The 2pσ level of OLi¹⁰⁺ at R = 0.6 bohr

An electron in ℝ³ has H = −½Δ − 8/r_A − 3/r_B in atomic units, with A and B fixed 0.6 apart. In ξ = (r_A+r_B)/0.6 and η = (r_B−r_A)/0.6, 2pσ has axial angular momentum m = 0, no node in ξ and one node in η. We enclose the 2pσ eigenvalue E.

Bounds are rounded outwards (lower ones down, upper ones up). Gaps and percentages come from the printed numbers, unless stated otherwise.

At R = 0 the level is the 2p state of charge 11, at −121/8. 1sσ and 2pσ never cross, so at large R they end at −32 (n = 1 on A) and −8 (n = 2 on A), 2pσ with parabolic numbers n₁ = 0, n₂ = 1.

With E = −(50/9)p², 2r_Ar_B(H−E) splits into
X = −∂(ξ²−1)∂ + p²(ξ²−1) − 6.6ξ on ξ > 1 and Y = −∂(1−η²)∂ + p²(1−η²) − 3η on |η| < 1.
Let α be X's lowest eigenvalue, and β Y's second. Both grow with p, and they cancel at the p of 2pσ. So any p and λ with α ≥ λ ≥ −β prove E ≥ −(50/9)p², and the reverse inequalities prove the reverse.

For a lower bound take p = 1.73 and λ = −4.17, and put ν = 6.6/2p = 330/173 and x = 3.46(ξ−1). Expand in Laguerre functions, f = e^(−x/2) Σ cₖLₖ(x). X is the diagonal 6.92(k+1/2) − ν(ν−1) − 6.6, plus D†D with D = x d/dx + x/2 − 157/173. D†D is a sum of squares that link neighbouring k. Dropping the squares that reach k ≥ 2 can only lower X + 4.17. It leaves a diagonal tail ≥ 13.1 and this form, exact in the proof and rounded here:
−0.7011c₀² + 6.219c₁² + (0.9075c₀ + c₁)².
Gaussian elimination, here and below on the exact form, gives the pivots 0.122 (c₀), 0.495 (c₁). Each negative one counts an eigenvalue under λ, and with no negative pivot, α ≥ −4.17.

On series Σ (2l+1)uₗPₗ(η) of Legendre polynomials, Y − 4.17 has the form Σ [(2l+1)(l²+l−7.17)uₗ² + 3(l+1)(uₗ−uₗ₊₁)² + 2.9929(l+1)(l+2)(uₗ−uₗ₊₂)²/(2l+3)]. Dropping the squares that reach l ≥ 5 leaves a tail ≥ 22.83 and this symmetric 5×5 band matrix:
l | diagonal | to l+1 | to l+2 | pivot
0 | −2.175 | −3 | −1.995 | −2.17
1 | −2.919 | −6 | −3.591 | 1.22
2 | 16.28 | −9 | −5.131 | 9.46
3 | 58.40 | −12 | – | 11.4
4 | 132.6 | – | – | 87.2
With one negative pivot, β ≥ 4.17 and E ≥ −(50/9)(1.73)² ≥ −16.63.

For an upper bound keep every square, but set the coefficients with k ≥ 2 or l ≥ 5 to zero, which can only raise α and β. At p = 1.72, λ = −4.19 and ν = 165/86, X + 4.19 gives
−0.7324c₀² + 6.148c₁² + (0.9186c₀ + c₁)² + (−0.08140c₁)²,
which is about −0.25 at (c₀, c₁) = (7, −1), so α < −4.19. Y − 4.19 gives Σ [(2l+1)(l²+l−7.19)uₗ² + 3(l+1)(uₗ−uₗ₊₁)² + 2.9584(l+1)(l+2)(uₗ−uₗ₊₂)²/(2l+3)]:
l | diagonal | to l+1 | to l+2 | pivot
0 | −2.218 | −3 | −1.972 | −2.22
1 | −3.020 | −6 | −3.550 | 1.04
2 | 16.09 | −9 | −5.072 | 7.15
3 | 64.79 | −12 | – | −5.47
4 | 155.4 | – | – | 280
With 2 negative pivots, β < 4.19 and E < −16.43.

Keeping N Laguerre and L Legendre terms, and tuning p, gives these bounds on E. The spreads are the distances between the two bounds on α, and on β, at the true p.
N | L | α spread | β spread | lower | upper | gap/(−E) | time
0 | 0 | – | – | −78.1 | none | – | 5 ms
2 | 3 | 0.0001 | 0.7 | −18.8 | −16.1 | 16% | 6 ms
2 | 5 | 0.0001 | 0.01 | −16.542 | −16.500 | 0.25% | 8 ms
2 | 7 | 0.0001 | 1×10⁻⁵ | −16.50285 | −16.50238 | 0.0028% | 7 ms
3 | 9 | 2×10⁻⁶ | 4×10⁻⁹ | −16.5024807 | −16.5024744 | 3.8×10⁻⁵% | 7 ms
4 | 9 | 7×10⁻⁸ | 4×10⁻⁹ | −16.50247626 | −16.50247599 | 1.6×10⁻⁶% | 8 ms
The first row, with no squares, solves 2p + 3.3/p − 10.89/p² = 7.6. With long cuts but one whole group of squares omitted, the bound is −39.4 without 3(1−η) (139% too low), −29.2 without p²(1−η²) (77% too low) and −18.6 without D†D (13% too low).

Uncertified, the eigenfunctions of X and Y for 2pσ have ⟨ξ⟩ = 1.372, ⟨ξ²⟩ = 2.012, ⟨η⟩ = −0.357 and ⟨η²⟩ = 0.437. So ⟨1/r_A⟩ = (10/3)(1.372 − 0.357)/(2.012 − 0.437) = 2.15, ⟨1/r_B⟩ = (10/3)(1.372 + 0.357)/(2.012 − 0.437) = 3.66. Their unrounded values give ⟨−½Δ⟩ = 11.7 and, by the virial theorem, dE/dR = 8.1.

Changing the number of η nodes from 1, cuts that reach a gap of 0.01% before rounding give:
level | ξ, η nodes | p | N | L | E
1sσ | 0, 0 | 2.6 | 2 | 7 | [−37.051, −37.047]
2pσ | 0, 1 | 1.7 | 2 | 7 | [−16.503, −16.502]
3dσ | 0, 2 | 1.2 | 3 | 7 | [−7.7835, −7.7831]
4fσ | 0, 3 | 0.84 | 4 | 7 | [−3.8966, −3.8964]
5gσ | 0, 4 | 0.66 | 5 | 8 | [−2.4449, −2.4448]